TE gap above band 3 of a hexagonal photonic crystal of round holes, with plane group p31m

Light in the plane of an infinite crystal obeys −∇·(∇H/ε) = (2πν)² H, for the field perpendicular to the plane, where ν is 1 over the vacuum wavelength. The cell is spanned by two unit vectors 120° apart. With centres in fractional coordinates, ε = 1 in a disc of radius 0.11 centred at (0, 0); ε = 1 in discs of radius 0.16 centred at (0, 0.6), (0.4, 0.4) and (0.6, 0); and ε = 12 elsewhere. Bound max ν₃(k) and min ν₄(k) over the Brillouin zone.

Bounds, including that on |k|, are rounded outwards (lower ones down, upper ones up). So are the percentages that bound gap/midgap, which come from the printed bounds on ν.

Wave vectors are listed in the reciprocal basis, so exp(2πi G·r) is periodic for integers G = (h, j), and |G|² = (4/3)[h² + hj + j²]. The discs fill f = π×0.11²/(√3/2) ≈ 0.043894 and 3×π×0.16²/(√3/2) ≈ 0.2786 of the cell. So 1/ε has mean 0.3790 and Fourier coefficients (11/12) × Σ f F S, where F = 2J₁(x)/x at x = 2π|G| × radius, and S is the mean of exp(−2πi G·r) over the centres. These are the first few, with each entry calculated from unrounded values:

G | G² | x | F | S | coefficient
(1, 0) | 4/3 | 0.80, 1.16 | 0.922, 0.841 | 1, −0.206 | −0.0071
(1, 1) | 4 | 1.38, 2.01 | 0.779, 0.573 | 1, −0.436 + 0.709i | −0.0325 + 0.1037i
(2, 0) | 16/3 | 1.60, 2.32 | 0.714, 0.462 | 1, 0.539 | 0.0923
(2, 1) | 28/3 | 2.11, 3.07 | 0.537, 0.203 | 1, −0.064 − 0.438i | 0.0183 − 0.0227i
(3, 0) | 12 | 2.39, 3.48 | 0.436, 0.083 | 1, 0.539 | 0.0290
(2, 2) | 16 | 2.76, 4.02 | 0.305, −0.037 | 1, −0.064 − 0.438i | 0.0129 + 0.0041i
(3, 1) | 52/3 | 2.88, 4.19 | 0.266, −0.064 | 1, −0.436 + 0.709i | 0.0178 − 0.0116i

Write [g] for a function's matrix in the kept plane waves. Ritz's method, with [1/ε], gives upper bounds. By Cauchy–Schwarz, multiplication by a positive g is at least the operator that is [1/g]⁻¹ on those waves and 0 on the rest. Apply that to g = 1/ε − 1/c, with a constant c > 12. The omitted waves then decouple and see ε = c. So replacing [1/ε] by 1/c + [1/g]⁻¹ gives lower bounds, so long as each omitted wave has |k + G|² ≥ cν².

Symmetry and time reversal leave 1/12 of the zone, a triangle with corners Γ = (0, 0), M = (1/2, 0) and K = (1/3, 1/3). There |k| ≤ 0.667, so c = (least omitted |G| − 0.667)²/0.48², rounded down, serves up to ν = 0.48. The usual inverse rule, [ε]⁻¹, is the limit c → ∞, which has no such guarantee. Where a coarse search puts the edges:

waves | next G² | c | ν₃ at Γ | ν₄ at Γ | ν₄ by the inverse rule | time
19 | 28/3 | 24.7 | [0.352, 0.544] | [0.375, 0.608] | 0.397 | 6 ms
61 | 76/3 | 82.7 | [0.365, 0.407] | [0.404, 0.489] | 0.407 | 16 ms
199 | 76 | 281 | [0.367, 0.384] | [0.409, 0.435] | 0.409 | 0.1 s
595 | 676/3 | 893 | [0.3679, 0.3758] | [0.410, 0.425] | 0.410 | 2.4 s

With 595 waves, the symmetry points and corners have:

k | vacuum ν² | ν₃ | ν₄
Γ | 0, 4/3 (×6) | [0.367, 0.376] | [0.410, 0.425]
M | 1/3 (×2), 1 (×2) | [0.331, 0.340] | [0.415, 0.432]
K | 4/9 (×3), 16/9 (×3) | [0.250, 0.259] | [0.451, 0.465]

The quadratic form is convex in k. So on a triangle, the top Ritz value in the centre's three lowest states is greatest at a corner, and bounds ν₃ from above. Five triangles give ν₃ ≤ 0.389:

corners | its ν there
Γ, (1/8, 0), (1/12, 1/12) | 0.389, 0.371, 0.369
(1/12, 1/12), (1/4, 0), (1/6, 1/6) | 0.370, 0.366, 0.339
(1/8, 0), (1/4, 0), (1/12, 1/12) | 0.371, 0.362, 0.368
(1/6, 1/6), M, K | 0.349, 0.376, 0.288
(1/4, 0), M, (1/6, 1/6) | 0.365, 0.365, 0.350

For ν₄, take the lower-bound form, replace it by its tangent in k at the centre, and add a large penalty, of rank three, on its own three lowest states there. The least eigenvalue is then at most ν₄², and concave in k, so it's least at a corner. Five triangles give ν₄ ≥ 0.393:

corners | its ν there
Γ, (1/4, 0), (1/12, 1/12) | 0.393, 0.403, 0.410
(1/12, 1/12), (1/4, 0), (1/6, 1/6) | 0.407, 0.406, 0.418
(1/6, 1/6), (1/3, 1/12), K | 0.413, 0.412, 0.429
(1/4, 0), M, (1/6, 1/6) | 0.407, 0.396, 0.409
(1/3, 1/12), M, K | 0.415, 0.394, 0.427

Now bisect the worst cell repeatedly, each half keeping its parent's bound if that is better.

triangles | max ν₃ ≤ | min ν₄ ≥ | gap/midgap ≥ | time
1 + 1 | 0.479 | 0.290 | not proved | 2.0 s
5 + 5 | 0.389 | 0.393 | 1.0% | 12 s
20 + 20 | 0.376 | 0.409 | 8.4% | 51 s
20 + 80 | 0.376 | 0.410 | 8.6% | 160 s

So 0.376 < ν < 0.410 has no TE mode. Conversely ν₃ ≥ 0.3679 at Γ and ν₄ ≤ 0.425 there too, which encloses both edges and limits the ratio to 14.5%. Before rounding, the cutoff's uncertainty in those two levels makes up nearly all of the enclosures' combined width. Those two Ritz states hold 95% and 89% of their electric energy where ε = 12.

TM modes fill this gap: band 4 runs from below 0.354 at M to above 0.421 at K and band 5 runs from below 0.389 at Γ to above 0.461 at M.

With 301 waves and other sizes:

radius | max ν₃ | min ν₄
0.095, 0.145 | [0.356, 0.366] | [0.389, 0.406]
0.105, 0.155 | [0.363, 0.375] | [0.402, 0.422]
0.115, 0.165 | [0.372, 0.386] | [0.417, 0.440]
0.125, 0.175 | [0.382, 0.400] | [0.435, 0.464]

Raising ε anywhere lowers every frequency, so 0.386 < ν < 0.402 stays free of TE modes even if each radius errs independently by up to 0.005.